Delsarte–Yudin bounds for 111 particles on the sphere S³ with the Riesz repulsion 1/r²

N = 111 classical particles lie on the unit sphere in ℝ⁴, and r is the chord between two. The energy E sums 1/r² over all 6105 pairs, and E₀ is its minimum.

Bounds are rounded outwards (lower ones down, upper ones up) after allowing for numerical error, which can move even a round value. Gaps come from the printed bounds, and shares of the gap are rounded so that they add up.

With t = x·y = 1 − r²/2, a pair has f(t) = 1/(2 − 2t). The zonal polynomials of S³ are P₁ = t, P₂ = (4t² − 1)/3, P₃ = 2t³ − t, P₄ = (16t⁴ − 12t² + 1)/5, P₅ = (16t⁵ − 16t³ + 3t)/3, P₆ = (64t⁶ − 80t⁴ + 24t² − 1)/7, … By the addition theorem, each structure factor S_k = 1 + (2/111) Σ_pairs P_k(t) is a sum of squares. For h = Σ c_k P_k,
E = 6160.5 c₀ − 55.5 h(1) + Σ_pairs (f − h) + 55.5 Σ_(k≥1) c_k S_k,
so E₀ ≥ 6160.5 c₀ − 55.5 h(1) if h ≤ f and c₁, c₂, … ≥ 0.

Where should h touch f? The uniform moments are ⟨t^j⟩ = 0, 1/4, 0, 1/8, 0, 5/64, 0, 7/128, 0, … If S₁ to S_m vanished, a particle's 110 partners would have Σ t^j = 111⟨t^j⟩ − 1 = −1, 107/4, −1, 103/8, −1, 491/64, −1, 649/128, −1, … up to j = m. Rule m, the Gauss or Radau quadrature for these sums, puts w partners at each root t of a polynomial. As f's derivatives are nonnegative, its Hermite interpolant there is an h ≤ f. Each has c_k ≥ 0, and proves E₀ ≥ 55.5 Σ w f. The last column is the rule's own 1 + Σ w P_(m+1)(t), which no real configuration can make negative. The table skips some m, and its entries are calculated from the unrounded t and w.
m | polynomial | t (w) | f(t) | lower bound | S_(m+1)
1 | 110t + 1 | −0.009 (110) | 0.4955 | 3024 | −36
2 | (t + 1)(436t − 103) | −1 (21.83), 0.236 (88.17) | 0.2500, 0.6547 | 3506 | −39
3 | 424t² + 12t − 103 | −0.507 (54.44), 0.479 (55.56) | 0.3317, 0.9596 | 3961 | −20
4 | (t + 1)(618t² − 182t − 103) | −1 (7.72), −0.287 (60.74), 0.581 (41.53) | 0.2500, 0.3886, 1.194 | 4169 | −22
5 | 194t³ + 12t² − 93t − 2 | −0.713 (26.9), −0.021 (54.34), 0.673 (28.76) | 0.2918, 0.4895, 1.530 | 4353 | −13
7 | 1296t⁴ + 160t³ − 912t² − 60t + 71 | −0.816 (14.58), −0.333 (38.49), 0.266 (39.58), 0.759 (17.35) | 0.2754, 0.3752, 0.6812, 2.074 | 4517.3 | −8.5
8 | (t + 1)(5680t⁴ − 1312t³ − 3408t² + 492t + 213) | −1 (1.88), −0.697 (21.25), −0.199 (38.16), 0.348 (34), 0.779 (14.7) | 0.2500, 0.2946, 0.4172, 0.7665, 2.264 | 4550.5 | −7.7
9 | 896t⁵ + 240t⁴ − 800t³ − 144t² + 132t + 9 | −0.876 (8.31), −0.535 (25.28), −0.065 (34.92), 0.415 (28.64), 0.793 (12.85) | 0.2666, 0.3258, 0.4694, 0.8543, 2.414 | 4569.6 | −3.6
10 | (t + 1)(7872t⁵ + 80t⁴ − 6560t³ − 48t² + 984t + 3) | −1 (0.98), −0.799 (12.08), −0.445 (26.05), −0.003 (32.38), 0.440 (26.26), 0.797 (12.26) | 0.2500, 0.2779, 0.3459, 0.4985, 0.8937, 2.465 | 4574.54 | 0.26
At m = 11, the rule has a root outside (−1, 1). Rule 10 has S₁₂ = 11, S₁₃ = −0.30, S₁₄ = −4.1, S₁₅ = 0.13, S₁₆ = 1.7.

For an explicit h of degree 5, round the nodes to −0.7, −0.7, 0, 0, 0.7, 0.7 (doubled where h is tangent). Calculated unrounded and shown to 5 decimals, f's divided differences are
order 0: 0.29412, 0.29412, 0.5, 0.5, 1.66667, 1.66667
order 1: 0.17301, 0.29412, 0.5, 1.66667, 5.55556
order 2: 0.17301, 0.29412, 1.66667, 5.55556
order 3: 0.17301, 0.98039, 5.55556
order 4: 0.5767, 3.26797
order 5: 1.92234
h = 0.29412 + 0.17301(t + 0.7) + 0.17301(t + 0.7)² + 0.17301(t + 0.7)²t + 0.5767(t + 0.7)²t² + 1.92234(t + 0.7)²t²(t − 0.7)
= 0.5 + 0.5t + 0.03845t² + 0.03845t³ + 1.92234t⁴ + 1.92234t⁵
= 0.7499 + 1.11995 P₁ + 1.11015 P₂ + 0.98039 P₃ + 0.60073 P₄ + 0.36044 P₅.
Here f − h = (t + 0.7)²t²(t − 0.7)² f⁽⁶⁾(ξ)/720 ≥ 0, h(1) = 4.9216 and E₀ ≥ 4346.

Rule 10 violates S₁₃ ≥ 0. Linear programs go further, with h ≤ f proved in interval arithmetic.
degree | k > 10 held at S_k ≈ 0 | nearest shells t (w) with w ≥ 0.01, uncertified | lower bound | next S_k ≤ −0.002 (k ≤ 30) | seconds
13 | 13 | −0.002 (32.34), 0.441 (26.24), 0.797 (12.25) | 4574.57 | S₁₄ = −4.4 | 0.04
14 | 14 | 0.041 (27.39), 0.449 (25.18), 0.798 (12.12) | 4575.39 | S₁₅ = −2.9 | 0.04
15 | 13, 14, 15 | 0.096 (20.5), 0.456 (24.11), 0.799 (12.02) | 4575.92 | S₁₆ = −3.7 | 0.05
16 | 13, 14, 15, 16 | 0.193 (13.78), 0.469 (21.93), 0.799 (11.88) | 4576.56 | S₁₇ = −2.8 | 0.06
30 | 13, 14, 15, 16, 17, 18, 21, 22, 25, 26, 27, 28 | 0.295 (12.71), 0.488 (17.96), 0.8 (11.74) | 4577.11 | – | 0.1

The best of 1000 numerical descents has, numerically, 58 kinds of site, with t from −1 to 0.839. Its verified energy gives 4577.11 ≤ E₀ ≤ 4581.39. Random positions average 6105, so the correlation energy (the amount that the upper bound saves) is 1524. Relative to the correlation energy, the gap is 102% at degree 1, 71% at 2, 41% at 3, 27% at 4, 15% at 5, 4.2% at 7, 2.0% at 8, 0.77% at 9, 0.45% at 10, 0.45% at 13, 0.39% at 14, 0.36% at 15, 0.32% at 16 and 0.28% at 30.

Of the remaining gap of 4.28, Σ (f − h) supplies 43.1% (all shares are uncertified, and from unrounded values). Here the trial's pairs are assigned to the relaxed optimum's nearest shell in t, for the first 7 of 12:
r | partners, relaxed | partners, trial | share of gap
0.632 | 11.7 | 11.8 | 38.2%
1.011 | 18.0 | 18.29 | 4.5%
1.187 | 12.7 | 12.72 | 0.3%
1.423 | 23.5 | 20.59 | 0.1%
1.505 | 4.45 | 7.23 | under 0.1%
1.627 | 10.7 | 10.9 | under 0.1%
1.740 | 15.3 | 13.57 | under 0.1%
The S_k supply 56.9%, with 22.3% from those that the next table leaves out. Forbidding P_k at degree 30 adds the last column to the relative gap. A 0 means zero within the solvers' tolerance.
k | c_k | relaxed S_k | trial S_k | share of gap | loss
1 | 1.32 | 0 | 1.4×10⁻⁵ | under 0.1% | 170%
2 | 1.53 | 0 | 0.00073 | 1.4% | 91%
8 | 0.262 | 0 | 0.027 | 9.1% | 3.6%
9 | 0.113 | 0 | 0.062 | 9.1% | 1.4%
10 | 0.0304 | 0 | 0.26 | 10.4% | 0.14%
11 | 0 | 2.7 | 2.7 | 0% | 0
12 | 0 | 6.4 | 5.5 | 0% | 0
13 | 0.0104 | 0 | 0.34 | 4.6% | 0.042%

No slack term can exceed the gap, so a ground state has every r ≥ 0.3 (by interval bounds on the last f − h; the trial's least is 0.567) and S₁ ≤ 4.28/(55.5c₁) ≤ 0.059, or |Σx| ≤ 2.6.